Free energy of the lattice gas on the square lattice with second neighbours

The infinite square lattice with second neighbours has a site at each integer (x,y). Sites that differ by (1,0) or (0,1) share a bond of type 1, and those that differ by (1,−1) or (1,1) share a bond of type 2. Each site holds n = 0 or 1 particles. The Boltzmann weight has a factor (3/2)^(nᵢnⱼ) for each bond of type 1, (1/3)^(nᵢnⱼ) for each bond of type 2 and (2/3)^nᵢ for each site. Bound κ = lim Z^(1/N), where Z sums these weights on a rectangle of N sites with free boundaries. The free energy per site is −kT ln κ.

Bounds are rounded outwards (lower ones down, upper ones up). Gaps and percentages come from the printed numbers.

Let λₙ and μₙ be the growth factors of Z per row on an open strip and on a cylinder, with rows of n sites. Building Z column by column instead uses a matrix S that is symmetric, because the weights are mirror symmetric. Rayleigh's principle for S, with half of a strip as trial vector, gives κ^(n−m) ≥ λₙ/λₘ for odd m < n, and tr Sⁿ gives κⁿ ≤ μₙ for even n (Calkin–Wilf).

Each growth factor is the top eigenvalue of a transfer matrix T. Rows equivalent under spatial symmetry form one class. Entry (i, j) sums the weights of all rows of class j that can follow one of class i.

Strip of 1, on 0, 1: 3T = [3 2; 3 3], so λ₁ = (3 + √6)/3 ≈ 1.8165.
Strip of 2, on 00, 01, 11: 18T = [18 24 12; 18 22 6; 18 12 3] has the characteristic factor x² − 40x − 324, so λ₂ = (10 + √181)/9 ≈ 2.6060.
Cylinder of 2, joined both ways round, on 00, 01, 11: 108T = [108 144 108; 108 116 18; 108 24 3] maps (59, 45, 28) to (15876, 12096, 7536), so 12096/45 ≤ 108μ₂ ≤ 7536/28. Numerically, μ₂ ≈ 2.4906.
Strip of 3, on 000, 001, 010, 011, 101, 111: 324T = [324 432 216 432 144 216; 324 540 72 180 216 108; 324 144 324 216 16 36; 324 180 108 90 24 18; 324 648 24 72 324 54; 324 216 36 36 36 9] maps (50, 47, 30, 24, 51, 23) to (65664, 61560, 39516, 31698, 66870, 30339), so 61560/47 ≤ 324λ₃ ≤ 31698/24. Numerically, λ₃ ≈ 4.0524.
Cylinder of 3, on 000, 001, 011, 111: 216T = [216 432 432 216; 216 312 160 36; 216 160 52 6; 216 72 12 1] maps (20, 13, 9, 7) to (15336, 10068, 6910, 5371), so 15336/20 ≤ 216μ₃ ≤ 10068/13. Numerically, μ₃ ≈ 3.5636.
Strip of 4, on 0000, 0001, 0010, 0011, 0101, 0110, 0111, 1001, 1011, 1111: 1944T = [1944 2592 2592 2592 1728 1296 2592 864 1728 1296; 1944 3240 1728 1944 1584 432 1080 1296 1728 648; 1944 1728 2376 1080 1392 648 864 288 528 216; 1944 1944 1080 756 576 216 324 432 360 108; 1944 2376 2088 864 1976 216 396 432 696 108; 1944 864 1296 432 288 324 216 96 96 36; 1944 1080 864 324 264 108 90 144 96 18; 1944 3888 864 1296 864 144 432 1944 1296 324; 1944 2592 792 540 696 72 144 648 396 54; 1944 1296 432 216 144 36 36 216 72 9] maps (52, 47, 34, 26, 36, 19, 18, 43, 28, 17) to (619488, 562464, 399984, 309996, 428484, 224832, 212010, 513900, 332766, 200277), so 399984/34 ≤ 1944λ₄ ≤ 562464/47. Numerically, λ₄ ≈ 6.1211.
Cylinder of 4, on 0000, 0001, 0011, 0101, 0111, 1111: 11664T = [11664 31104 31104 10368 31104 11664; 11664 24624 12960 8352 9936 1944; 11664 12960 5400 1728 2160 324; 11664 25056 5184 11728 4176 324; 11664 9936 2160 1392 684 54; 11664 5184 864 288 144 9] maps (44, 29, 17, 27, 14, 11) to (2787696, 1833624, 1061316, 1706652, 885834, 688131), so 1061316/17 ≤ 11664μ₄ ≤ 2787696/44. Numerically, μ₄ ≈ 5.4149.

Each eigenvalue lies between a Rayleigh quotient and the largest ratio (Tv)ᵢ/vᵢ of a positive vector (Collatz–Wielandt), and what follows uses those enclosures unrounded, or the exact values. The table skips some odd n, takes the best m, and gives the least gap so far in ln κ over the estimated entropy, Δ ≈ 0.550 per site.
n | m | κ ≥ | κ ≤ | gap/Δ | time
2 | 1 | 1.4346 | 1.5782 | 17% | <0.01 s
3 | 1 | 1.4936 | – | 10% | <0.01 s
4 | 3 | 1.5104 | 1.5255 | 1.8% | <0.01 s
5 | 3 | 1.5183 | – | 0.86% | <0.01 s
6 | 5 | 1.5205 | 1.5224 | 0.23% | <0.01 s
8 | 7 | 1.52187 | 1.52210 | 0.027% | <0.01 s
10 | 9 | 1.522040 | 1.522069 | 0.0035% | 0.01 s
12 | 11 | 1.5220608 | 1.5220645 | 0.00044% | 0.04 s
14 | 13 | 1.52206351 | 1.52206398 | 5.6×10⁻⁵% | 0.2 s
16 | 15 | 1.522063842 | 1.522063903 | 7.3×10⁻⁶% | 0.5 s

Parity matters here: λ₃/λ₂ = 1.555 exceeds κ. In ln κ, the row n = 4 lies 1.4% of Δ below the best lower bound and 0.41% above the best upper one, whereas the naive λ₄^(1/4) = 1.573 lies 6.0% above the upper.

Altogether 0.420067204 ≤ ln κ ≤ 0.420067245. Averaging each interaction independently, like Pauling, gives κ ≈ 5/3 × (27/25)² × 4489/5625 = 1.5514, whose logarithm lies 3.5% of Δ above the upper bound.